C–H stretches of fluoroallene with 3 quanta

In fluoroallene (SMILES C=C=CF), take 2 C–H bonds that share their C atom, namely those of the CH₂ group, and no other motion. With Δrᵢ a bond's extension and Morse parameters a = 1.94 Å⁻¹, let xᵢ = aᵢΔrᵢ ∈ ℝ, pᵢ = −i∂/∂xᵢ and yᵢ = 1 − exp(−xᵢ). Masses, angles and B3LYP/def2-SVP force constants, rounded, give in cm⁻¹

H = 68.2(p₁² + p₂²) − 4.77p₁p₂ + 36500(y₁² + y₂²) + 440y₁y₂.

With eigenvalues E₀ ≤ E₁ ≤ … counted by multiplicity, enclose the cluster E₆ to E₉, in which the bonds share 3 quanta. All claims are about this model, not about experiment.

Bounds, including derived ones and the highest Ritz value, are rounded outwards (lower ones down, upper ones up), and the fraction paid for each cross term is rounded up. Percentages come from the printed numbers.

Uncoupled, the Morse levels are 3155.503(v + ½) − 68.2(v + ½)². In products of those states the cluster's diagonal energies are 11771.0 for |30⟩, |03⟩; 12045.4 for |21⟩, |12⟩. Moving one quantum gives elements such as ⟨30|H|21⟩ = −68.8 and ⟨21|H|12⟩ = −79.6; for harmonic bonds 1 and 2 with a single quantum it would be −2.385·23.13 + 220/23.13 = −45.7, where 23.13 is √(36500/68.2). The eigenvalues of this block are the usual local-mode estimate, and are not bounds.

To count levels, pay for each cross term out of its two squares (2|ab| ≤ a² + b²). That leaves 0.965 of the pᵢ² terms and 0.993 of the yᵢ² terms, so H is at least a sum of Morse oscillators with levels 3088.922(v + ½) − 65.813(v + ½)². It gives E₆ ≥ 11533, which is 212 too low. But it has just 10 states with at most 3 quanta, and the lowest of the others, |04⟩, proves E₁₀ ≥ 14095.4.

That is 1957 above the highest Ritz value in those 10 products, 12137.96, so Temple's inequality, with that Ritz vector's variance, gives E₉ ≥ 12127.70. For the other levels it would divide by spacings inside the cluster. Lehmann's method needs only the outer gap: if (H − λ)(H − 14095.4) is negative on a j-dimensional space, then E_(10−j) > λ. The table gives the distance between Lehmann's and Ritz's bounds before rounding (but with their floating-point margins), for three levels and for the widest in the cluster, which is also given relative to the cluster's spread of 390.

quanta in the basis | functions | E₀ | E₆ | E₉ | widest | widest/spread | time
≤ 3 | 10 | 0.0024 | 6.5 | 10 | 11 | 2.8% | 20 ms
≤ 5 | 21 | 2.4×10⁻⁵ | 1.3 | 0.71 | 1.8 | 0.46% | 30 ms
≤ 7 | 36 | 7.6×10⁻⁷ | 0.027 | 0.018 | 0.029 | 0.0074% | 30 ms
≤ 9 | 55 | 1.8×10⁻⁷ | 0.00087 | 0.00070 | 0.00097 | 0.00025% | 40 ms

The best enclosures are 3120.96329 ≤ E₀ ≤ 3120.96330 and the following. The last column is the Ritz state's weight on products with all quanta in one bond, uncertified.

level | enclosure | block's eigenvalue | which is | weight
E₆ | [11744.7940, 11744.7949] | 11747.17 | too high | 0.90
E₇ | [11756.8074, 11756.8085] | 11759.27 | too high | 0.97
E₈ | [11986.6759, 11986.6769] | 11989.44 | too high | 0.10
E₉ | [12134.3819, 12134.3827] | 12136.82 | too high | 0.03

The same calculation encloses the lower clusters. The lowest 2 levels of a cluster span [85.484, 85.485] with 1 quantum, [42.006, 42.007] with 2 and [12.012, 12.015] with 3. So for these C–H bonds the span provably shrinks from 1 to 3 quanta.

Gaps and ratios use the printed bounds unless stated. Intermediate decimals and uncertified values are each rounded from full precision.